Diffusion coefficient of a generalized exclusion process with up to 3 particles a site

Each site of an infinite chain holds 0 to 3 particles. Strings of adjacent sites change at these rates:
10 ⇌ 01: 1 both ways
11 ⇌ 02: 2 both ways
12 ⇌ 03: 4 forward, 2 back
20 ⇌ 11: 2 both ways
21 ⇌ 12: 4 both ways
22 ⇌ 13: 6 forward, 3 back
30 ⇌ 21: 2 forward, 4 back
31 ⇌ 22: 3 forward, 6 back
32 ⇌ 23: 3 both ways
In equilibrium the sites are independent, and 0, 1, 2, 3 have probabilities 27/41, 9/41, 3/41, 2/41. Particles are conserved, so there is no gap: if nothing else is conserved, hydrodynamics predicts that a wave of small wave number k relaxes at the rate Dk². Bound the Green–Kubo coefficient D.

Bounds are rounded outwards (lower ones down, upper ones up). Percentages come from the printed bounds, and the one after “at least” is rounded down.

The density is 21/41, and the particle number's variance per site is χ = 1158/1681. By the Varadhan–Spohn formula, Dχ is the infimum of ΣPc(d + δG)². The sum is over the forward moves, of probability P, rate c and particle displacement d, and δG is the change in any weighted count G of local patterns. G = 0 gives Dχ ≤ (243/1681) + (81/1681)(2) + (27/1681)(4) + (81/1681)(2) + (27/1681)(4) + (9/1681)(6) + (54/1681)(2) + (18/1681)(3) + (6/1681)(3) = 1017/1681, so D ≤ 339/386.

Upper bounds. Let N count a pattern, with * for any site. Scaling one count optimally removes b²/A, where b = ΣPc·d·δG and A = ΣPc·δG². For G = N(13) − N(31), the flux Pc, in units of 1/2825761, splits by (d, δG) as (1, −2): 1890, (1, −1): 130248, (1, 0): 1364679, (1, 1): 211788, (1, 2): 972. The distinct gains from a pattern of up to 2 sites that contains no 0, alone or less its mirror image:
G | b | A | D ≤
N(12) | −729/68921 | 0.1931 | 0.8774
N(13) | 972/68921 | 0.07923 | 0.8746
N(23) | 486/68921 | 0.03040 | 0.8759
N(12) − N(21) | −0.02115 | 0.3655 | 0.8765
N(13) − N(31) | 0.02821 | 0.1251 | 0.8691
N(23) − N(32) | 972/68921 | 0.07717 | 0.8745
Together, N(13) − N(31), N(23) − N(32) and N(12) − N(21) have A = [[0.12509,−0.033251,−0.041163], [−0.033251,0.077166,0.037723], [−0.041163,0.037723,0.36553]] and b = (0.028206, 972/68921, −0.021155). The weights −A⁻¹b = (−0.296, −0.339, 0.0596) remove b·A⁻¹b, and give D ≤ 0.8574.

Lower bounds. Take other reversible rates a, of either sign, on the same moves, such that forward minus backward rates in a window equal h(window less its last site) − h(window less its first). Then ΣPa·δG = 0 for every G, and Cauchy–Schwarz gives Dχ ≥ (ΣPad)²/Σ(Pa²/c).
With each rule padded to 2 sites, take a = 3 for 10→01, 6 for 11→02, 14 for 12→03, 6 for 20→11, 17 for 21→12, 8 for 22→13, 7 for 30→21, 4 for 31→22, 1 for 32→23. Then h = 3[1] + 6[2] + 7[3], where brackets test a pattern. So Dχ ≥ (3066/1681)²/(5.886), and D ≥ 0.8204.

Optimizing over all patterns, or all such rates, within a window:
sites | independent choices of a | D ≥ | D ≤ | seconds
2 | 3 | 0.8206 | 0.8574 | 0.01
3 | 3 | 0.8206 | 0.8564 | 0.1
4 | 24 | 0.8540 | 0.8562 | 1
5 | 78 | 0.8544 | – | 1

So 0.8544 ≤ D ≤ 0.8562, a width of 0.21% of the upper bound. The uncorrelated estimate G = 0 is too high by at least 2.5%. With the same rates at other densities (a on 4 sites, G on 3):
density | bound from G = 0 | D ≥ | D ≤
789/20441 | 0.9921 | 0.9917 | 0.9918
105/821 | 0.9525 | 0.9492 | 0.9494
9/5 | 1.030 | 0.9715 | 0.9875
183/67 | 1.657 | 1.639 | 1.643